Ising asymmetric ladder, with J₁, J₂, J₃, J₄, J₅, J₆ and h

Each cell of an infinite asymmetric ladder has spins a and b, each ±1. A prime marks a spin of the previous cell, and a double prime one of the cell before that. The energy is the sum over cells of w = J₁ab + J₂aa′ + J₃bb′ + J₄aba′b′ + J₅aa″ + J₆bb″ − h(a + b). Bound the least energy per cell, E₀, over all sequences, for (J₁, J₂, J₃, J₄, J₅, J₆, h) = (−2, 1, 3, 5, 4, 1, 14), (9, −9, −1, −3, −7, 5, 7) and (6, 1, 1, 3, 3, 2, 3).

Write a cell (a, b) as U = ++, X = +−, Y = −+ or D = −−. A sequence is a walk v → v′ on 16 states, the last two cells, and w(x) is the cost of appending x. For any function u, u(v′) − u(v) telescopes, so E₀ ≥ min [w + u(v′) − u(v)] over all steps. Any cycle's mean cost is an upper bound, and the best u reaches the minimum mean cycle.

For (−2, 1, 3, 5, 4, 1, 14), no step is cheaper than appending U to DX, so E₀ ≥ −2 + 1 − 3 − 5 − 4 − 1 − 28 = −42. Let fₖ(v) = min [w + fₖ₋₁(v′)], with f₀ = 0, be the least cost of k steps from v.

v | w(U) | w(X) | w(Y) | w(D) | f₁ | f₂ | f₃ | f₄
UU | −16 | −2 | −4 | 22 | −16 | −34 | −56 | −74
UX | −32 | 14 | 0 | 18 | −32 | −50 | −66 | −90
UY | −28 | 6 | 8 | 14 | −28 | −52 | −70 | −88
UD | −24 | 2 | −8 | 30 | −24 | −50 | −70 | −88
XU | −18 | 0 | −6 | 24 | −18 | −34 | −58 | −76
XX | −34 | 16 | −2 | 20 | −34 | −52 | −68 | −92
XY | −30 | 8 | 6 | 16 | −30 | −54 | −72 | −90
XD | −26 | 4 | −10 | 32 | −26 | −52 | −72 | −90
YU | −24 | −10 | 4 | 30 | −24 | −42 | −60 | −80
YX | −40 | 6 | 8 | 26 | −40 | −58 | −74 | −98
YY | −36 | −2 | 16 | 22 | −36 | −60 | −78 | −96
YD | −32 | −6 | 0 | 38 | −32 | −58 | −74 | −92
DU | −26 | −8 | 2 | 32 | −26 | −42 | −60 | −82
DX | −42 | 8 | 6 | 28 | −42 | −60 | −76 | −100
DY | −38 | 0 | 14 | 24 | −38 | −62 | −80 | −98
DD | −34 | −4 | −2 | 40 | −34 | −60 | −76 | −94

Cutting the walk into free pieces of k steps gives E₀ ≥ min fₖ/k = −42, −31, −80/3, −25. Karp's algorithm finds the cycle (UXUY), which gives E₀ ≤ −19, leaving gaps of 39%, 20%, 13%, 10%. Gaps are relative to the full range of the energy per cell, from the minimum to the maximum mean cycle, 59. Take u = min [fₖ + 19k] over k = 0 to 4. Then no excess Δ = w + u(v′) − u(v) + 19 is negative:

v | u | Δ(U) | Δ(X) | Δ(Y) | Δ(D)
UU | 0 | 3 | 3 | 1 | 28
UX | −14 | 0 | 31 | 17 | 36
UY | −14 | 0 | 17 | 19 | 27
UD | −13 | 1 | 10 | 0 | 40
XU | −1 | 2 | 6 | 0 | 31
XX | −16 | 0 | 35 | 17 | 40
XY | −16 | 0 | 21 | 19 | 31
XD | −15 | 1 | 14 | 0 | 44
YU | −5 | 0 | 0 | 14 | 41
YX | −22 | 0 | 31 | 33 | 52
YY | −22 | 0 | 17 | 35 | 43
YD | −20 | 0 | 9 | 15 | 55
DU | −7 | 0 | 4 | 14 | 45
DX | −24 | 0 | 35 | 33 | 56
DY | −24 | 0 | 21 | 35 | 47
DD | −22 | 0 | 13 | 15 | 59

Δ vanishes along UY → YU → UX → XU → UY, which repeats (UXUY), so E₀ = −J₄ − h = −19. No other cycle ties. A cheapest fault, …(UXUY) UUY (UXUY)…, pays 1 on UU → UY. Now vary h ≥ 0 alone. As E₀ is concave, certificates at the crossings and limits (not shown) prove the whole table.

a ground state | E₀ | range
(UXDY) | −10 | 0 ≤ h ≤ 5
(UXUY) | −5 − h | 5 ≤ h ≤ 15
(UUY) | −4h/3 | 15 ≤ h ≤ 18
(U) | 12 − 2h | h ≥ 18

For (9, −9, −1, −3, −7, 5, 7), no step is cheaper than appending X to UX, so E₀ ≥ −9 − 9 − 1 − 3 − 7 − 5 = −34.

v | w(U) | w(X) | w(Y) | w(D) | f₁ | f₂ | f₃ | f₄
UU | −20 | −26 | 14 | 32 | −26 | −60 | −84 | −112
UX | −12 | −34 | 10 | 36 | −34 | −58 | −86 | −112
UY | 4 | −14 | −10 | 20 | −14 | −34 | −58 | −86
UD | 0 | −10 | −2 | 12 | −10 | −36 | −60 | −84
XU | −30 | −16 | 4 | 42 | −30 | −56 | −90 | −114
XX | −22 | −24 | 0 | 46 | −24 | −52 | −78 | −112
XY | −6 | −4 | −20 | 30 | −20 | −44 | −68 | −92
XD | −10 | 0 | −12 | 22 | −12 | −46 | −70 | −94
YU | −6 | −12 | 0 | 18 | −12 | −46 | −70 | −98
YX | 2 | −20 | −4 | 22 | −20 | −44 | −72 | −98
YY | 18 | 0 | −24 | 6 | −24 | −48 | −72 | −96
YD | 14 | 4 | −16 | −2 | −16 | −50 | −74 | −98
DU | −16 | −2 | −10 | 28 | −16 | −42 | −76 | −100
DX | −8 | −10 | −14 | 32 | −14 | −38 | −64 | −98
DY | 8 | 10 | −34 | 16 | −34 | −58 | −82 | −106
DD | 4 | 14 | −26 | 8 | −26 | −60 | −84 | −108

So E₀ ≥ min fₖ/k = −34, −30, −30, −57/2. Karp's algorithm finds the cycle (UUXX), which gives E₀ ≤ −28, leaving gaps of 12%, 3.9%, 3.9%, 0.99%. Gaps are relative to the full range, 152/3. Take u = min [fₖ + 28k] over k = 0 to 4. Then no excess Δ = w + u(v′) − u(v) + 28 is negative:

v | u | Δ(U) | Δ(X) | Δ(Y) | Δ(D)
UU | −4 | 8 | 0 | 46 | 64
UX | −6 | 16 | 0 | 44 | 70
UY | 0 | 32 | 14 | 18 | 48
UD | 0 | 28 | 18 | 20 | 36
XU | −6 | 0 | 12 | 38 | 76
XX | 0 | 0 | 4 | 28 | 74
XY | 0 | 22 | 24 | 8 | 58
XD | 0 | 18 | 28 | 10 | 46
YU | 0 | 18 | 10 | 28 | 46
YX | 0 | 24 | 8 | 24 | 50
YY | 0 | 46 | 28 | 4 | 34
YD | 0 | 42 | 32 | 6 | 22
DU | 0 | 8 | 20 | 18 | 56
DX | 0 | 14 | 18 | 14 | 60
DY | −6 | 42 | 44 | 0 | 50
DD | −4 | 36 | 46 | 0 | 36

Δ vanishes along XX → XU → UU → UX → XX, which repeats (UUXX), so E₀ = J₂ + J₅ − J₆ − h = −28. No other cycle ties. A cheapest fault, …(UUXX) X (UUXX)…, pays 4 on XX → XX. Now vary J₃ alone.

a ground state | E₀ | range
(X) | J₃ − 23 | J₃ ≤ −5
(UUXX) | −28 | −5 ≤ J₃ ≤ 11
(UXX) | (−73 − J₃)/3 | 11 ≤ J₃ ≤ 14
(UX) | −15 − J₃ | J₃ ≥ 14

For (6, 1, 1, 3, 3, 2, 3), no step is cheaper than appending Y to XU, so E₀ ≥ −6 − 1 + 1 − 3 − 3 − 2 = −14.

v | w(U) | w(X) | w(Y) | w(D) | f₁ | f₂ | f₃ | f₄ | f₅
UU | 10 | −8 | −10 | 8 | −10 | −14 | −22 | −32 | −42
UX | 2 | 0 | −6 | 4 | −6 | −12 | −22 | −32 | −40
UY | 2 | −4 | −2 | 4 | −4 | −12 | −22 | −32 | −36
UD | 6 | −8 | −10 | 12 | −10 | −18 | −32 | −38 | −44
XU | 6 | −4 | −14 | 12 | −14 | −18 | −26 | −36 | −46
XX | −2 | 4 | −10 | 8 | −10 | −16 | −26 | −34 | −44
XY | −2 | 0 | −6 | 8 | −6 | −16 | −24 | −34 | −38
XD | 2 | −4 | −14 | 16 | −14 | −22 | −36 | −42 | −48
YU | 4 | −14 | −4 | 14 | −14 | −20 | −26 | −36 | −46
YX | −4 | −6 | 0 | 10 | −6 | −18 | −22 | −32 | −40
YY | −4 | −10 | 4 | 10 | −10 | −18 | −28 | −32 | −42
YD | 0 | −14 | −4 | 18 | −14 | −22 | −36 | −40 | −48
DU | 0 | −10 | −8 | 18 | −10 | −16 | −22 | −32 | −42
DX | −8 | −2 | −4 | 14 | −8 | −22 | −26 | −34 | −44
DY | −8 | −6 | 0 | 14 | −8 | −22 | −28 | −34 | −44
DD | −4 | −10 | −8 | 22 | −10 | −18 | −32 | −36 | −44

So E₀ ≥ min fₖ/k = −14, −11, −12, −21/2, −48/5. Karp's algorithm finds the cycle (UXDY), which gives E₀ ≤ −8, leaving gaps of 20%, 10%, 13%, 8.3%, 5.3%. Gaps are relative to the full range, 30. Take u = min [fₖ + 8k] over k = 0 to 5. Then no excess Δ = w + u(v′) − u(v) + 8 is negative:

v | u | Δ(U) | Δ(X) | Δ(Y) | Δ(D)
UU | −2 | 18 | 2 | 0 | 10
UX | 0 | 4 | 4 | 0 | 0
UY | 0 | 4 | 2 | 2 | 0
UD | −8 | 20 | 2 | 0 | 20
XU | −6 | 18 | 10 | 0 | 18
XX | −4 | 4 | 12 | 0 | 8
XY | −2 | 2 | 8 | 0 | 6
XD | −12 | 20 | 10 | 0 | 28
YU | −6 | 16 | 0 | 10 | 20
YX | −2 | 0 | 0 | 8 | 8
YY | −4 | 2 | 0 | 12 | 10
YD | −12 | 18 | 0 | 10 | 30
DU | −2 | 8 | 0 | 2 | 20
DX | −6 | 0 | 8 | 8 | 16
DY | −6 | 0 | 6 | 10 | 16
DD | −8 | 10 | 0 | 2 | 30

Δ vanishes along DY → YU → UX → XD → DY, which repeats (UXDY), so E₀ = −J₄ − J₅ − J₆ = −8. The only other such cycles, (UYDX) and (XXYY), share no state with it or each other, so there is no residual entropy. Now vary h ≥ 0 alone.

a ground state | E₀ | range
(UXDY) | −8 | 0 ≤ h ≤ 4
(UXY) | (−16 − 2h)/3 | 4 ≤ h ≤ 7
(UXUY) | −3 − h | 7 ≤ h ≤ 17
(UUY) | (8 − 4h)/3 | 17 ≤ h ≤ 20
(U) | 16 − 2h | h ≥ 20